Closed-walk bounds for the Γ-matrix Kitaev model on a modulated square lattice, K = (3, 2, 2, 1)

Spins 3/2, each with five anticommuting Hermitian matrices Γ that square to 1, sit on an infinite square lattice with a periodic pattern of couplings. Its 2D cell has eight sites (A1, A2, B1, B2, C1, C2, D1, D2), and B2(0,−1) is B2 shifted by (0,−1) cells. Each cell's 16 bonds form four symmetry classes:
class 1, K₁ = 3: A1–B1, A1–B2(0,−1), A2–B1, A2–B2 (making chains)
class 2, K₂ = 2: C1–D1, C1–D2(−1,−1), C2–D1(1,0), C2–D2 (making chains)
class 3, K₃ = 2: B1–D1, B1–D2(−1,0), B2–D1(1,1), B2–D2 (making chains)
class 4, K₄ = 1: A1–C1, A1–C2, A2–C1(0,1), A2–C2 (making chains)
A site uses a different Γ for each of its bonds in H = Σ K ΓᵢΓⱼ. Bound the ground-state energy per site, e, without assuming a flux sector.

Bounds are rounded outwards (lower ones down, upper ones up), and any percentage after “over” down. Gaps come from the printed bounds.

Kitaev's mapping turns H into free Majorana fermions with conserved bond signs uᵢⱼ = −uⱼᵢ = ±1. For the best signs, e = −⟨|ε|⟩/2, averaged over the eigenvalues ε of Mᵢⱼ = iKuᵢⱼ. Row sums show |ε| ≤ 10. The moments μₙ = ⟨εⁿ⟩ count closed walks, and odd loops cancel against their reverses. Let w₁, w₂, w₃, w₄, w₅, w₆, w₇ be the mean product of iu around these loops, from −1 (π flux) to 1:
w₁: A1–B1–D1–C1, four squares a cell
w₂: B1–D1–C2(−1,0)–D2(−1,0), two squares a cell
w₃: A1–B1–A2–C2, two squares a cell
w₄: A1–B1–A2–B2–D2–C2, four hexagons a cell
w₅: A2–B2–D2–B1(1,0)–D1(1,0)–C2, four hexagons a cell
w₆: A1–B1–D2(−1,0)–C2(−1,0)–D1–C1, four hexagons a cell
w₇: A1–C1–D1–B1–A2–C2, four hexagons a cell
With ΣK² = 20 at A1, 26 at B1, 10 at C1 and 16 at D1,
  μ₂ = 18
  μ₄ = 602 + 48w₁ + 32w₂ + 18w₃
  μ₆ = 24072 + 3888w₁ + 2496w₂ + 1512w₃ + 648w₄ + 288w₅ + 288w₆ + 72w₇
  μ₈ = 1044368 + 250080w₁ + 155136w₂ + 100440w₃ + 71712w₄ + 35328w₅ + 29184w₆ + 8736w₇ + 37096v
where −1 ≤ v ≤ 1 averages the 72 further loops a cell that 8 steps can trace.

Cauchy–Schwarz gives e ≥ −√μ₂/2 ≥ −2.1214. An even polynomial that touches t = |ε| from above at 3 and 6 uses more:
  32076 + 6075t² − 108t⁴ + t⁶ − 26244t = (t − 3)²(t − 6)²(99 + 18t + t²) ≥ 0.
Averaging gives 26244⟨|ε|⟩ ≤ 100482 − 1296w₁ − 960w₂ − 432w₃ + 648w₄ + 288w₅ + 288w₆ + 72w₇, which is at most 104466, at w₁ = −1, w₂ = −1, w₃ = −1, w₄ = 1, w₅ = 1, w₆ = 1 and w₇ = 1. So e ≥ −17411/8748 > −1.9903.

For a trial sector, take u = 1 along each bond as listed, but −1 on A1–B1, C2–D2, B2–D1(1,1) and A2–C1(0,1), repeated in every cell. Then w₁ = −1, w₂ = −1, w₃ = −1, w₄ = 1, w₅ = 1, w₆ = 1 and w₇ = 1, and this sector has μ₄ = 504 and μ₆ = 17472. Hölder's inequality gives e ≤ −√(μ₂³/μ₄)/2 ≤ −1.7008, and polynomials under |ε| of degree 8 and 60 give −1.8831 and −1.9568. An uncertified band sum is −1.9573.

Any even polynomial above |ε| on [0, 10] bounds e from below once every loop is given its worst flux. A linear program picks one of each degree, and Sturm's theorem checks it. The last two columns describe the uncertified optimum, and like the gap they use the loop relations.
degree | loop types | e ≥ | with loop relations | relative gap to −1.9568 | touches at t | w₁, w₂, w₃, w₄
2 | 0 | −2.1214 | −2.1214 | 8.4% | 4.2 | –
4 | 3 | −2.0664 | −2.0664 | 5.6% | 4.0, 10.0 | −1, −1, −1
6 | 7 | −1.9900 | −1.9900 | 1.7% | 3.0, 6.1 | −1, −1, −1, 1
8 | 33 | −1.9899 | −1.9845 | 1.4% | 2.9, 6.0, 10.0 | −1, −1, −1, 1
10 | 117 | −1.9899 | −1.9692 | 0.63% | 2.3, 4.6, 6.7 | −1, −1, −1, 1
The 3740 loop relations at degree 10 are among the linear inequalities that follow when two loops' signs fix that of a third.

The best lower bound is the table's entry for degree 10 with loop relations, from a separate polynomial that isn't printed. So −1.9692 ≤ e ≤ −1.9568. At degree 10 with the loop relations, w₁ ≥ −0.78 would force e ≥ −1.9561, so over 89% of those squares have π flux; and w₂ ≥ −0.67 would force e ≥ −1.9564, so over 83% of those squares have π flux; and w₃ ≥ −0.62 would force e ≥ −1.9564, so over 81% of those squares have π flux. Only w₁, w₂ and w₃ were tested in this way.